Sums of squares for the gap of a qutrit chain with a matrix-product ground state

On an infinite chain with the states |0⟩, |1⟩, |2⟩, Ω has amplitudes ⋯A(s₁)A(s₂)⋯, where
A(0) = [[1,0,0], [0,2,0], [0,0,−1]]
A(1) = [[0,2,0], [0,0,−1], [0,0,0]]
A(2) = [[0,0,0], [1,0,0], [0,1,0]]
In H = Σhᵢ, each h projects 3 adjacent sites on the kernel of their density matrix in Ω. Bound the bulk gap Δ.

All bounds are rounded outwards (lower ones down, upper ones up). The percentage width comes from the printed bounds.

The entries of A(s₁)A(s₂)A(s₃) give the 3-site states that occur in Ω:
(1,1): |000⟩ + 2|012⟩ + 4|102⟩ + 2|120⟩
(1,2): 2|001⟩ + 4|010⟩ + 8|100⟩ − 2|112⟩ + 4|121⟩
(1,3): −2|011⟩ − 4|101⟩ + 2|110⟩
(2,1): 4|002⟩ + 2|020⟩ − |122⟩ + |200⟩ + 2|212⟩
(2,2): 8|000⟩ − 2|012⟩ + 4|021⟩ + |102⟩ − 2|120⟩ + 2|201⟩ + 4|210⟩
(2,3): −4|001⟩ + 2|010⟩ − |100⟩ + |121⟩ − 2|211⟩
(3,1): −|022⟩ + 2|202⟩ + |220⟩
(3,2): |002⟩ − 2|020⟩ + 4|200⟩ − |212⟩ + 2|221⟩
(3,3): −|000⟩ + |021⟩ − 2|201⟩ + |210⟩
They span 9 of 27 dimensions. Products of length 2 span all 3×3 matrices and 3 sites have exactly 9 zero-energy states. So on any longer stretch those differ only by their end indices, and Ω is the infinite chain's only one. The range of h, split into the parts P that it does not mix, is the orthogonal complement, spanned by these vectors:
P₁: |111⟩
P₂: |222⟩
P₃: |012⟩ − |120⟩; |021⟩ − |210⟩; 2|012⟩ + |021⟩ − 2|102⟩ + 2|120⟩ + |201⟩ + |210⟩; 10|000⟩ + 3|012⟩ − 5|021⟩ − 6|102⟩ + 4|120⟩ − 10|201⟩ − 5|210⟩
P₄: |001⟩ + |010⟩ − |100⟩ + |112⟩ + |121⟩; |001⟩ − |100⟩ − |112⟩ + |121⟩ − |211⟩; |001⟩ + |112⟩ − 2|211⟩; |001⟩ + 2|010⟩ − |100⟩ − |112⟩ − |121⟩
P₅: |002⟩ − |020⟩ − |122⟩ − |200⟩ − |212⟩; |002⟩ + |122⟩ − |200⟩ − |212⟩ + |221⟩; |122⟩ + |200⟩ − 2|221⟩; |002⟩ − 2|020⟩ + |122⟩ − |200⟩ + |212⟩
P₆: |011⟩ + |110⟩; |011⟩ − |101⟩ − |110⟩
P₇: |022⟩ + |220⟩; |022⟩ + |202⟩ − |220⟩

The transfer map E(X) = ΣA(s)XA(s)ᵀ is [[1,4,0], [1,4,1], [0,1,1]] on X₁₁,X₂₂,X₃₃, [[2,−2], [1,−2]] on X₁₂,X₂₃ (likewise transposed) and −1 on X₁₃ (likewise transposed). From (x + 1)²(x − 1)(x² − 2)²(x² − 5x − 1) = 0 its top eigenvalue is λ = (5 + √29)/2, with left eigenvector L = diag(1, 4.193, 1) and right R = diag(1, 1.048, 0.2500). The next in modulus is 1.414, so the correlation length is 0.769.

One site has density matrix [[0.642,0,0], [0,0.179,0], [0,0,0.179]]. A single mode Σₓe^(ikx)(Oₓ − ⟨O⟩)Ω is orthogonal to Ω, so Δ is at most its energy f/S, where f and S are the Fourier sums over all x of ⟨O₀†HOₓ⟩ and of the connected Cₓ = ⟨O₀†Oₓ⟩. Cₓ and S come from unrounded values. Leaving out each O that repeats a bound:
O | ⟨O⟩ | C₀, C₁, C₂ | f | k | S | Δ ≤
|0⟩⟨0| | 0.642 | 0.230, 0.0576, −0.00213 | 0.458 + 0.216 cos k − 0.00739 cos 2k | 0 | 0.341 | 1.96
|0⟩⟨1| | 0 | 0.179, 0.0413, −0.0192 | 0.2784 + 0.08401 cos k − 0.05826 cos 2k | 0 | 0.2265 | 1.35
|1⟩⟨0| | 0 | 0.642, 0.0413, −0.0192 | 0.830 + 0.101 cos k − 0.122 cos 2k | 0 | 0.690 | 1.18
|1⟩⟨1| | 0.179 | 0.147, −0.0254, −0.00436 | 0.3000 − 0.1200 cos k − 0.01326 cos 2k | π/3 | 0.1276 | 1.94
|1⟩⟨2| | 0 | 0.179, −0.0577, 0.0111 | 0.342 − 0.180 cos k + 0.0118 cos 2k | π | 0.322 | 1.66
Optimizing a plane wave of one tensor B that replaces the A's on 1, 2, 3, 4 sites (18, 54, 162, 486 parameters, 2 s) gives Δ ≤ 0.8697, 0.8688, 0.8686, 0.8686 at k = 0.

A short certificate, checked exactly, is M = 0.5{h₁,h₂} + 0.5{h₂,h₃} + {h₁,h₃} + ΣᵢΣ_P aᵢ(P) Pᵢ ≥ 0, where h = ΣP:
P | a₁, a₂, a₃ | 1 − Σa
P₁ | 0.8, 0, −0.53 | 0.73
P₂ | −0.55, 0.05, 0.77 | 0.73
P₃ | 0.15, −0.05, 0.17 | 0.73
P₄ | 0.05, 0.12, 0.1 | 0.73
P₅ | 0.1, 0.12, 0.05 | 0.73
P₆ | 0.05, −0.19, 0.41 | 0.73
P₇ | 0.4, −0.2, 0.07 | 0.73
The anticommutators have total weight 1 at each distance up to 2, as in H², and farther terms commute and have products ≥ 0. So the translates of M add up to at most H² − 0.73H, and Δ ≥ 0.73.

Lower bounds. Let εₘ be the least nonzero level of m consecutive terms with open ends. Terms more than 2 apart commute, so their products are ≥ 0, and ‖h‖ ≤ 1. Squaring the block and adding its translates, as Knabe did, then gives Δ ≥ (mεₘ − 2²)/(m − 2). More flexibly, a semidefinite program makes Σᵢⱼhᵢhⱼ/(m − |i − j|) − γΣhᵢ/m + Y⊗1 − 1⊗Y ≥ 0 on the block, where Y acts on the excited states of m − 1 terms, within each class of strings that they connect. Over all translates Y cancels and only distant products are missing, so H² ≥ γH and Δ ≥ γ.
m | largest matrix | εₘ ≥ | Knabe | unknowns in Y | γ | seconds
3 | 51 | 0.8776 | none | 458 | 0.855 | 0.2
4 | 141 | 0.8823 | none | 4210 | 0.8672 | 15
5 | 393 | 0.8697 | 0.116 | – | not run | 0.3

What mattered at m = 3. Each version of that inequality is limited by a worst block state (uncertified), whose products at distance 0, 1, … add up to about the best γ, in units of its energy. With Y = 0 it has 47, 6, 47% of its energy on successive terms, whereas Y forces equal shares.
version | % of its energy in the leading parts of h | products by distance | γ
Y = 0 | P₃: 40, P₄: 28, P₅: 28, P₆: 2, the rest: 2 | 1.000, −0.026, −0.306 | 0.668
full | P₄: 32, P₅: 32, P₃: 22, P₆: 7, the rest: 7 | 1.000, 0.031, −0.176 | 0.855
The best trial state puts <1, <1, 16, 32, 32, 10, 10% of its energy in P₁, P₂, P₃, P₄, P₅, P₆, P₇ (averaged over 2 degenerate ones).

So 0.8672 ≤ Δ ≤ 0.8686, a width of 0.16% of the upper bound. A ring of 9 sites has gap 0.8685 (uncertified).